Choosing N-representability conditions beyond P, Q and G: 9 electrons in 8 orbitals of the radical cation of isoxazole with its C2–H7 bond stretched to 2.60 Å

C₃H₃NO⁺, the radical cation of isoxazole (SMILES c1cnoc1, with its heavy atoms numbered from the left), with its C2–H7 bond stretched from 1.08 to 2.60 Å. Bond lengths in Å: C1–C2 1.43; C2–N 1.29; N–O 1.33; C1–C5 1.41. We keep 9 electrons in 8 localized ROHF/6-31G orbitals of the doublet, and freeze the other 26. Filled in the mean field: 1 = σ(N–O), 2 = sp(N), 3 = σ(C2–H7), 4 = π(C1–C2–N). Half filled: 5 = p(C1) − p(N) + p(C5). Empty: 6 = π*(C2–N), 7 = σ*(C2–H7), 8 = σ*(N–O).

H = Σ h_pq E_pq + ½ Σ (pq|rs)(E_pq E_rs − δ_qr E_ps), where E_pq = a_p†a_q + b_p†b_q, and a and b annihilate up and down electrons. Our bounds are for this finite model, defined by these rounded integrals, with h_pq = h_qp, (pq|rs) = (qp|rs) = (rs|pq) and all others zero. Repulsion integrals under 15 were replaced by their mean field. All energies are in millihartree.
h11 = −4569, h22 = −4138, h33 = −2918, h44 = −3599, h55 = −2926, h66 = −3376, h77 = −2311, h88 = −3642, h12 = −197, h13 = 225, h14 = 1, h15 = 14, h17 = −46, h18 = −388, h23 = −27, h24 = −4, h25 = −30, h26 = 24, h27 = 94, h28 = −64, h34 = 2, h35 = −5, h37 = −556, h38 = 107, h45 = 445, h46 = 223, h56 = −398, h57 = −4, h67 = 1, h68 = 11, h78 = 26
(11|11) = 809, (11|22) = 488, (11|33) = 218, (11|44) = 364, (11|55) = 333, (11|66) = 391, (11|77) = 178, (11|88) = 725, (22|22) = 793, (22|33) = 248, (22|44) = 408, (22|55) = 305, (22|66) = 444, (22|77) = 199, (22|88) = 567, (33|33) = 478, (33|44) = 330, (33|55) = 215, (33|66) = 368, (33|77) = 405, (33|88) = 240, (44|44) = 432, (44|55) = 324, (44|66) = 451, (44|77) = 244, (44|88) = 392, (55|55) = 386, (55|66) = 319, (55|77) = 173, (55|88) = 333, (66|66) = 498, (66|77) = 266, (66|88) = 428, (77|77) = 508, (77|88) = 190, (88|88) = 729
(12|12) = 23, (18|18) = 199, (24|24) = 28, (25|25) = 21, (26|26) = 38, (28|28) = 48, (34|34) = 20, (36|36) = 33, (37|37) = 155, (45|45) = 71, (46|46) = 117, (56|56) = 52, (68|68) = 17
(11|12) = 25, (11|13) = −30, (11|15) = −15, (11|17) = 46, (11|18) = −62, (11|27) = −23, (11|28) = 56, (11|37) = 52, (11|38) = −45, (11|45) = −76, (11|46) = −86, (11|56) = 68, (11|78) = −32, (22|12) = 24, (22|13) = −32, (22|18) = 138, (22|25) = 32, (22|26) = −24, (22|27) = −49, (22|37) = 57, (22|38) = −34, (22|45) = −127, (22|46) = −117, (22|56) = 119, (33|18) = 33, (33|28) = −15, (33|37) = 89, (33|38) = 35, (33|45) = −19, (33|46) = 92, (33|78) = 27, (44|13) = −19, (44|18) = 68, (44|37) = 100, (44|45) = −44, (44|56) = 35, (55|37) = 50, (55|45) = 25, (55|46) = −37, (66|13) = −20, (66|18) = 74, (66|37) = 121, (66|45) = −60, (66|46) = 27, (66|56) = 45, (66|78) = 16, (77|17) = −26, (77|18) = 21, (77|27) = 22, (77|37) = −67, (77|38) = 24, (77|46) = 54, (88|12) = 20, (88|13) = −33, (88|17) = 37, (88|25) = 16, (88|27) = −29, (88|28) = 35, (88|37) = 61, (88|38) = −45, (88|45) = −97, (88|46) = −98, (88|56) = 88, (88|78) = −22
(12|18) = 17, (12|28) = 29, (13|18) = −17, (17|18) = −18, (17|37) = 15, (18|45) = −42, (18|46) = −32, (18|56) = 44, (18|78) = 18, (24|25) = −22, (24|26) = −30, (25|26) = 23, (34|36) = 23, (36|67) = 19, (37|46) = 45, (37|78) = 17, (38|46) = 25, (45|46) = 28, (45|56) = −57, (46|56) = −39

How cheaply can we bound the energy E of the lowest doublet to within 1.5? The variational 2-RDM (two-electron reduced density matrix) lower bound, or bootstrap, is a semidefinite program. Its unknowns are the one- and two-body moments (expectation values), and it minimizes ⟨H⟩ under conditions that the true state meets. The moments that it finds, the minimizer, need not be those of any state. They can be taken real, and averaged over spin rotations. For an open shell, averaging over rotations makes the program smaller but the bound weaker. We start with the sum rules ⟨N⟩ = 9, ⟨E_pq N⟩ = 9⟨E_pq⟩ and ⟨S²⟩ = ¾, and with ⟨O†O⟩ ≥ 0 for every O that removes two electrons (the P condition), adds two (Q) or moves one (G). At each step we try further conditions, going on to larger ones, up to a limit, if none gains much. We shortlist them by their results, and from that list keep the cheapest that meets the target, or else the cheapest that gains at least half as much as the best.

For orbital 1, say, α1 = a1†a1, β1 = b1†b1, α1′ = 1 − α1, n1 = E11, m1 = 2 − n1, q1 = n1 − 1, S1 is its spin, and z1, s1 and d1 project on zero, single and double occupation. A configuration lists the number of electrons in each orbital. The upper bound comes from a trial state, here the lowest doublet eigenvector, at −20645.11. Its main configurations, with their weights rounded down, are 22221000 74.9%, 22021020 11.3%, 22121010 5.2%, 22211100 2.1%, 22201200 1.3%, 22111110 0.58%. Numbers are computed in floating point unless they are called proved. Proved bounds are rounded outwards. Unproved energies and gains can be off by 1 in their last digit, as we round them so that they add up. Working uses the printed numbers, an expectation value given without working uses the unrounded moments, and a 0 may be a small number rounded.

Step 1. P, Q and G give −20672.80, which leaves a gap of 27.69. We show a few of the moments, rounded, in units of 10⁻³. We mostly pick ones that differ a lot from the trial state's, or that a test below depends on.
moment | meaning | trial state | minimizer
d6 | π*(C2–N) doubly occupied | 21 | 43
z4 | π(C1–C2–N) empty | 19 | 39
m4n6 | holes in π(C1–C2–N) times electrons in π*(C2–N) | 110 | 176
m4n7 | holes in π(C1–C2–N) times electrons in σ*(C2–H7) | 33 | 137
S5·S6 | spin correlation of orbital 5 and π*(C2–N) | −21 | −40
S5·S7 | spin correlation of orbital 5 and σ*(C2–H7) | 4 | 52
E64 | an electron from π(C1–C2–N) to π*(C2–N) | 80 | 84
Against the trial state, the minimizer changes the terms of H that move no electrons by +50.7. Among the others, it saves most on moving an electron from π(C1–C2–N) to π*(C2–N) (−13.5), then an electron from π(C1–C2–N) to orbital 5 (−10.7), then two electrons from σ(C2–H7) and π(C1–C2–N) to π*(C2–N) and σ*(C2–H7) (−6.3).

Erdahl's T1 condition is ⟨O†O + OO†⟩ ≥ 0 for any sum O of products of three annihilators. The three-body terms cancel. T2 is like T1, but for products of a creator followed by two annihilators. The negative eigenvalues of the whole T1 matrix, over spin orbitals, add up to −1180 in those units, with most weight on products of the orbitals 456 (9%), 357 (8%), 467 (7%) and 346 (7%). Those of T2 add up to −5211, led by 3†46 (3%), 6†56 (2%), 7†46 (2%) and 7†57 (2%).

To find the numbered tests, we scan thousands of simple inequalities at the minimizer, and pick a few that it breaks, favouring short ones with a large estimated gain. For contrast, we sometimes add one that it meets.

(1) Let T = S4 + S5 + S6, the spin of π(C1–C2–N), orbital 5 and π*(C2–N), and X = s5 − s4 − s6. If just 5 is singly occupied, X = 1 and a spin is left over, so T² ≥ ¾. Otherwise X ≤ 0. So T² ≥ ¾X.
⟨T² − ¾X⟩ = ⟨(3/2) s4 + (3/2) s6 + 2 S4·S5 + 2 S4·S6 + 2 S5·S6⟩ = (3/2)(27) + (3/2)(16) + 2(−18) + 2(−7) + 2(−40) = −65.5, which is impossible. The trial state gives 66.

(2) The spin of orbital 5 can couple to π*(C2–N) only while that holds one electron, and S5·S6 is −¾ in a singlet and ¼ in a triplet. So S5·S6 ≥ −¾ s6.
⟨¾ s6 + S5·S6⟩ = ¾(16) + (−40) = −28, which is impossible. The trial state gives 6.6.

(3) An odd number of electrons in π(C1–C2–N), orbital 5 and π*(C2–N) leaves a net spin. With Y = m4 − q5 − n6 and T = S4 + S5 + S6, Y + 2Tz is odd, so its square is at least 1, and averaging over rotations gives 3Y² + 4T² ≥ 3.
⟨Y²⟩ = ⟨1 + m4 + n6 + 2 z4 − s5 + 2 d6 − 2 m4q5 − 2 m4n6 + 2 q5n6⟩ = 1000 + 105 + 102 + 2(39) − 948 + 2(43) − 2(17) − 2(176) + 2(−6) = 25
⟨T²⟩ = ⟨¾ s4 + ¾ s5 + ¾ s6 + 2 S4·S5 + 2 S4·S6 + 2 S5·S6⟩ = ¾(27) + ¾(948) + ¾(16) + 2(−18) + 2(−7) + 2(−40) ≈ 613
⟨3Y² + 4T² − 3⟩ = 3(25) + 4(613) − 3000 = −473, which is impossible. The trial state gives 34.

Braces limit O to some orbitals. Three sets in braces give the orbitals for each of O's three factors. Doublet or quartet limits O to that spin. We can ask that a few orbitals have a positive reduced density matrix, with only the electron numbers and spins that the other orbitals can complete. Its higher moments are new unknowns, shared with any other condition on those orbitals.
A condition's cost is its number of Lagrange multipliers: one for an equation or inequality, and r(r + 1)/2 for each spin block with r rows, which makes 6304 for P, Q and G. Its least eigenvalue is that of its matrix at the current minimizer, in the moments' units, with a row for each distinct product of operators. Its gain is the rise in the bound when we add it and solve again. A density matrix has a row for each allowed state. Higher moments are chosen to make the least eigenvalue as large as possible, even where kept conditions share them.
To search for good orbitals for a type of condition, we estimate the gains of many choices, solve with up to three of the most promising, and list the best. Other candidates may just take the orbitals of a numbered test. In all we solve with 13 conditions, and list 11.
condition | cost | least eigenvalue | gain
density matrix of {5,6} | 15 | −4.9 | 1.62
(3) for every choice of orbitals | 56 | – | 3.44
(2) for every choice of orbitals | 56 | – | 1.52
quartet T2 on {4,5,6,7}†{4,6}{5,6} | 78 | −26 | 4.61
density matrix of {4,5,6} | 105 | −1.6 | 5.51
T2 on {4,6}†{4,5}{5,6} | 126 | −26 | 4.53
(1) for every choice of orbitals | 168 | – | 1.31
T1 on {3,4,5,6} | 220 | −20 | 4.17
density matrices of {4,5,6}, {5,6,7} and {5,6,8} | 315 | −2.9 | 5.86
density matrices of all pairs | 420 | −12 | 1.73
T1 on {6,7}{3,4,5,7}{3,4,6,7} | 510 | −46 | 6.84
We keep (3) for every choice of orbitals, and the gap falls to 24.25.

Step 2.
moment | meaning | trial state | minimizer
d6 | π*(C2–N) doubly occupied | 21 | 44
S3·S5 | spin correlation of σ(C2–H7) and orbital 5 | −5 | −42
S5·S7 | spin correlation of orbital 5 and σ*(C2–H7) | 4 | 47
S6·S7 | spin correlation of π*(C2–N) and σ*(C2–H7) | −2 | −12
E64 | an electron from π(C1–C2–N) to π*(C2–N) | 80 | 79

The negative eigenvalues of T1 add up to −955, led by 357 (10%), 346 (7%), 467 (4%) and 246 (4%). Those of T2 add up to −4434, led by 7†57 (3%), 6†46 (2%), 7†46 (2%) and 5†37 (2%).

(4) The spin of π*(C2–N) can't pair fully with π(C1–C2–N), orbital 5 and σ*(C2–H7) at once. They have spin j ≤ 3/2, and its product with a spin ½ is at least −(j + 1)/2. So S6·(S4 + S5 + S7) ≥ −(5/4) s6.
⟨(5/4) s6 + S4·S6 + S5·S6 + S6·S7⟩ = (5/4)(13) + (−9) + (−23) + (−12) = −27.75, which is impossible. The trial state gives 22.3. Mixing in 27.75/50.05 ≈ 55% of the trial state would repair it, so alone it can close at most that much of the gap.

(5) W = 2 S5·S6 + S6·S7 vanishes unless π*(C2–N) has an unpaired electron. If only orbital 5 has one too, W ≥ −3/2, and if only 7 has, W ≥ −¾. If both have, W is ¾ in the quartet and −¾ ± ½√3 in the doublets. So, rounding down, W ≥ −(13/8) s6.
⟨(13/8) s6 + 2 S5·S6 + S6·S7⟩ = (13/8)(13) + 2(−23) + (−12) ≈ −37, which is impossible. The trial state gives 15.5.

T2′ extends T2 by letting each of its two squares add its own single annihilators, on any of the same orbitals, to O.
We solve with 18 conditions, and list 11.
condition | cost | least eigenvalue | gain
(4) alone | 1 | – | 0.51
T1 on {3,5,7} | 37 | −45 | 0.25
density matrix of {4,5,6} | 105 | −1.1 | 2.18
T1 on {6,7}{3,4,6}{3,4,7} | 181 | −18 | 2.48
density matrices of {3,4,6}, {3,6,7} and {4,5,6} | 315 | −1.5 | 3.82
(5) for every choice of orbitals | 336 | – | 0.46
T2 on {4,5,6} | 423 | −14 | 1.55
T1 on {3,4,5,6,7} | 875 | −50 | 4.19
density matrix of {4,5,6,7} | 944 | −0.72 | 5.86
T1 on {3,4,6}{3,4,7}{1,4,5,6,7} | 1312 | −44 | 3.96
T2′ on {3,5,6}†{3,4,7}{3,6,7} | 1549 | −43 | 2.38
We keep the density matrices of {3,4,6}, {3,6,7} and {4,5,6}, and the gap falls to 20.43.

Step 3.
moment | meaning | trial state | minimizer
m2 | holes in sp(N) | 15 | 53
m1n8 | holes in σ(N–O) times electrons in σ*(N–O) | 34 | 49
m2n8 | holes in sp(N) times electrons in σ*(N–O) | 4 | 38
S5·S7 | spin correlation of orbital 5 and σ*(C2–H7) | 4 | 35
E54 | an electron from π(C1–C2–N) to orbital 5 | −18 | −11

The negative eigenvalues of T1 add up to −815, led by 357 (7%), 346 (7%), 467 (5%) and 347 (4%). Those of T2 add up to −3753, led by 7†57 (2%), 7†46 (2%), 7†37 (2%) and 5†37 (2%).

(6) This tests the amplitude for moving an electron from sp(N) to σ*(C2–H7) with the T1 operators u = a1a2a8 and v = a1a7a8, writing (u,v) for ⟨u†v + vu†⟩.
(u,u) = ⟨α1α2α8 + α1′α2′α8′⟩ = ⟨½ n8 + ¼ m1m2 − ¼ m1n8 − ¼ m2n8 + ⅓ S1·S2 + ⅓ S1·S8 + ⅓ S2·S8⟩ = ½(31) + ¼(28) − ¼(49) − ¼(38) + ⅓(0) + ⅓(−2) + ⅓(0) ≈ 0.1
(v,v) = ⟨α1α7α8 + α1′α7′α8′⟩ = ⟨½ m1 − ¼ m1n7 − ¼ m1n8 + ¼ n7n8 + ⅓ S1·S7 + ⅓ S1·S8 + ⅓ S7·S8⟩ = ½(38) − ¼(43) − ¼(49) + ¼(35) + ⅓(−3) + ⅓(−2) + ⅓(−1) = 2.75
(u,v) = ⟨−a7†a2α1′ + a7†a2α8⟩ = ⟨−⅙ E72m1 + ⅙ E72n8 − ⅙ E71E12 − ⅙ E82E78⟩ = −⅙(−10) + ⅙(4) − ⅙(−2) − ⅙(−1) ≈ 2.8
For O = 2u − v, (O,O) = 4(0.1) + 2.75 − 4(2.8) = −8.05, which is impossible. The trial state gives 2.2. So alone it can close at most 8.05/10.25 ≈ 79% of the gap.

We solve with 23 conditions, and list 12. From a long list like this one we also drop some at random, but never the best of all.
condition | cost | least eigenvalue | gain
(6) alone | 1 | – | 0.20
(6) with any coefficients | 3 | −1.9 | 0.21
density matrices of {1,2,8}, {1,3,8} and {2,3,8} | 315 | −0.60 | 1.36
T2 on {3,7,8}†{4,5,6}{4,5,6} | 423 | −17 | 1.56
density matrix of {4,5,6,7} | 944 | −0.50 | 3.19
density matrices of {1,2,3,8} and {4,5,6,7} | 1888 | −0.50 | 5.99
T1 on {2,3,4,5,6,7} | 2695 | −37 | 3.05
T2 on {3,4,5,6,7}†{6,7}{3,4,5,6,7} | 3870 | −33 | 1.71
T1 on {3,4,7}{5,6,7,8}{1,3,4,5,6,8} | 3951 | −35 | 3.35
T1 on {2,3,4,5,6,7,8} | 6958 | −38 | 5.05
T1 on {2,3,7}{2,5,6,7,8}{1,3,4,5,6,7,8} | 7501 | −39 | 6.23
T2′ on {2,3,4,6,7}†{3,4,5,7}{3,4,5,6,7} | 10053 | −47 | 4.16
We keep the density matrix of {4,5,6,7}, and the gap falls to 17.24.

Step 4.
moment | meaning | trial state | minimizer
m2 | holes in sp(N) | 15 | 52
n7 | electrons in σ*(C2–H7) | 332 | 389
q5 | excess electrons in orbital 5 | 2 | 29
E73 | an electron from σ(C2–H7) to σ*(C2–H7) | −176 | −165
E73E64 | electrons from σ(C2–H7) to σ*(C2–H7) and from π(C1–C2–N) to π*(C2–N) | −98 | −168
Against the trial state, the minimizer changes the terms of H that move no electrons by +42.2. Among the others, it saves most on moving two electrons from σ(C2–H7) and π(C1–C2–N) to π*(C2–N) and σ*(C2–H7) (−6.3), then an electron from σ(C2–H7) to σ*(C2–H7) (−5.2), then a pair from σ(N–O) to σ*(N–O) (−4.7).

The negative eigenvalues of T1 add up to −596, led by 168 (4%), 357 (4%), 128 (4%) and 347 (4%). Those of T2 add up to −2824, led by 6†28 (2%), 6†48 (2%), 7†37 (2%) and 4†16 (1%).

(7) X = q5 + 2 n6 − m4 − n8 takes integer values, so X² ≥ X.
⟨X⟩ = ⟨q5 + 2 n6 − m4 − n8⟩ = 29 + 2(95) − 100 − 32 = 87
⟨X²⟩ = ⟨1 + m4 + 4 n6 + n8 + 2 z4 − s5 + 8 d6 + 2 d8 − 2 m4q5 − 4 m4n6 + 2 m4n8 + 4 q5n6 − 2 q5n8 − 4 n6n8⟩ = 1000 + 100 + 4(95) + 32 + 2(23) − 962 + 8(26) + 2(13) − 2(16) − 4(133) + 2(35) + 4(−1) − 2(9) − 4(52) = 106
⟨½X(X − 1)⟩ = ½(106) − ½(87) = 9.5, so it holds. The trial state gives 57.

We solve with 6 conditions, and list 4.
condition | cost | least eigenvalue | gain
density matrices of all pairs | 420 | −0.09 | 0.00
density matrices of {1,2,3,8} and {1,3,7,8} | 1888 | −0.18 | 4.52
T2 on {1,3,7,8} | 2380 | −5.6 | 1.35
T1 on {3,7,8}{1,2,3,4,5,6,7}{1,2,3,4,6,7,8} | 8956 | −17 | 5.68
We keep the density matrices of {1,2,3,8} and {1,3,7,8}, and the gap falls to 12.72.

We stop here, as the program now has too many unknowns.

These four additions cost 3203, and fall short of the target. Leaving out each addition in turn would lose 0.00, 1.21, 3.10 and 4.52. For comparison, P, Q and G would leave 12.05 with all of T1 at a cost of 15792, or 1.80 with all of T2′ at a cost of 164856.

For the member of the multiplet with Sz = S, which S₊ annihilates, instead of the average over rotations, P, Q and G alone would cost 18200 and leave an energy gap of 18.60.

For the conditions that we kept, the Lagrange multipliers write H as a constant plus terms with nonnegative expectation values (a sum-of-squares certificate, too long to print). Rounding them and the trial state, checking in exact arithmetic and rounding the result outwards proves −20657.84 ≤ E ≤ −20645.10.
Evaluating the certificate in the trial state shows where the remaining gap is, rounded so as to add up: 1.10 in P, 1.08 in Q, 7.19 in G, 1.01 in the density matrices of {3,4,6}, {3,6,7} and {4,5,6}, 1.28 in the density matrix of {4,5,6,7} and 1.06 in the density matrices of {1,2,3,8} and {1,3,7,8}. The other condition has under 0.01.